Fermions at fillings 3/8, 3/7 and 3/5 of the lowest Landau level, with V₁ = 1, V₅ = 0.1 and V₇ = 0.2

Spin-polarized fermions on the infinite plane are confined to the lowest Landau level, with ν particles per flux quantum. A pair with relative angular momentum m costs Vₘ, with V₁ = 1, V₅ = 0.1 and V₇ = 0.2, and all others zero. We bound e, the least energy per particle, in this projected model.

Bounds are rounded outwards: lower ones down, and upper ones (the trial states' energies) up. Gaps and percentages come from the printed numbers.

The guiding centres Rⱼ have a structure factor s = ⟨|Σⱼ exp(ik·Rⱼ)|²⟩/N ≥ 0, averaged over angles and without the mean density's peak. Write x = k² and [f] = ∫s f exp(−x/2) dx. A particle has on average aₘ = 2ν − 2(−1)ᵐ + [Lₘ] ≥ 0 partners of relative angular momentum m, with Laguerre's Lₘ(x). The statistics make aₘ = 0 for even m. Pairs of holes can't be negative in number either, so aₘ ≥ 8 − 4/ν for odd m. With U = L₁ + 0.1L₅ + 0.2L₇ = 13/10 − (29/10)x + (13/5)x² − (4/3)x³ + (5/16)x⁴ − (43/1200)x⁵ + (7/3600)x⁶ − (1/25200)x⁷, e = ½ΣVₘaₘ = 1.3ν + 1.3 + [U]/2. Since s ≥ 0, any W ≤ U has [W] ≤ [U]. A certificate is a W whose moment the constraints bound from below. Interval arithmetic proves each inequality for all x > 0.

Those are the pair constraints. For three-fermion operators O, ⟨O†O + OO†⟩ ≥ 0 gives matrix conditions on the same unknowns. T2 is for a pair with odd m and a hole with angular momentum j about it, up to some m + j. Its diagonal is aₘ/4 + [ψ] ≥ 1, where ψ = 2(i!/(i + l)!) xˡ Lᵢ⁽ˡ⁾(x)² exp(−x/2), i = min(m, j) and l = |m − j|. T1 is for three particles, up to some total angular momentum, and starts with 3a₁ + a₃ ≥ 16 − 16/(3ν).

ν = 3/8. No short certificate was found that gains much.

ν = 3/7. Use T2 for m = 1 and j = 5, with ψ = (1/60)x⁴(5 − x)² exp(−x/2). The optimum with pair constraints alone violates it, with a₁/4 + [ψ] = 0.562.
W = −0.328L₀ + 0.89375L₁ − 0.182L₂ − 0.1L₄ − 0.044L₆ + 0.2L₇ + 0.203ψ = 0.43975 − 1.26575x + 2.758x²/2 − 5.72x³/6 + 6.24x⁴/24 − 3.936x⁵/120 + 1.356x⁶/720 − 0.2x⁷/5040 + 0.203ψ ≤ U

x | 0.5 | 1 | 2.6 | 5.3 | 7 | 10 | 18.3
U | 0.352 | −0.055 | −1.507 | −4.379 | −4.790 | −11.75 | −92.70
W | 0.051 | −0.138 | −1.508 | −4.379 | −4.979 | −15.44 | −94.25

So [W] = −3.2925 − 0.8795ν + 0.843a₁ + 0.2a₇ + 0.203(a₁/4 + [ψ] − 1), and e ≥ 13/7 − 12843/7000 = 157/7000.

ν = 3/5. Take W = U.

So [W] = −182/75 + (a₁ − 4/3) + 0.1(a₅ − 4/3) + 0.2(a₇ − 4/3), and e ≥ 2.08 − 91/75 = 13/15.

Upper bounds come from Hartree–Fock states. Uniform occupation gives 2νΣVₘ, and each density wave adds its direct energy less its exchange. Laughlin's 1/p state has aₘ = 0 for m < p, so its energy is at most the largest that the constraints then allow. Each crystal starts as named and is iterated towards self-consistency, which changes its pattern where marked. Seven crystals that converged poorly are left out.

State | ν = 3/8 | ν = 3/7 | ν = 3/5
uniform occupation | 0.975 | 1.115 | 1.560
stripes | 0.530 (period 3.4) | 0.680 (period 3.4) | 1.265 (period 3.4)
triangular Wigner crystal | 0.471 | 0.601 | 1.218 (of holes)
domains of Laughlin's 1/3 and 2/3 | 0.749 | 0.980 | 1.443
triangular crystal of 2-particle bubbles | – | 0.921 | –
triangular crystal of 3-particle bubbles | – | 0.635 (relaxed to another pattern) | –

Optimized lower bounds follow, first from the pair constraints up to a given m, and last with one group of them left out.

Constraints | ν = 3/8 | ν = 3/7 | ν = 3/5 | Time
m ≤ 7 | 0 | 0 | 0.866 | 0.02 s
m ≤ 11 | 0 | 0 | 0.866 | 0.02 s
m ≤ 15 | 0 | 0 | 0.866 | 0.03 s
m ≤ 19 | 0 | 0 | 0.866 | 0.04 s
pairs and T1 to 15 | 0 | 0.067 | 0.878 | 0.1 s
pairs and T2 to 4 | 0 | 0 | 0.866 | 0.04 s
pairs and T2 to 10 | 0.033 | 0.209 | 0.926 | 0.6 s
pairs and T1 to 15 and T2 to 16 | 0.055 | 0.257 | 0.960 | 1.6 s
m ≤ 19 without aₘ ≥ 0 | −0.488 | −0.223 | 0.866 | –
m ≤ 19 without hole pairs | – | – | 0.631 | –

With gaps relative to the best trial energy:
At ν = 3/8, 0.055 ≤ e ≤ 0.471 (88%); T1 and T2 close 12% of the gap that pairs leave.
At ν = 3/7, 0.257 ≤ e ≤ 0.601 (57%); T1 and T2 close 43% of the gap that pairs leave.
At ν = 3/5, 0.960 ≤ e ≤ 1.218 (21%); T1 and T2 close 27% of the gap that pairs leave.

The first amplitudes at the relaxations' optima are uncertified. They're left out for ν = 3/8 and ν = 3/7.

m | 1 | 3 | 5 | 7
ν = 3/5: aₘ with pair constraints | 1.33 | 4.14 | 1.33 | 1.33
with T1 and T2 | 1.39 | 3.44 | 2.24 | 1.51
in the best trial state | 1.72 | 2.68 | 2.74 | 2.19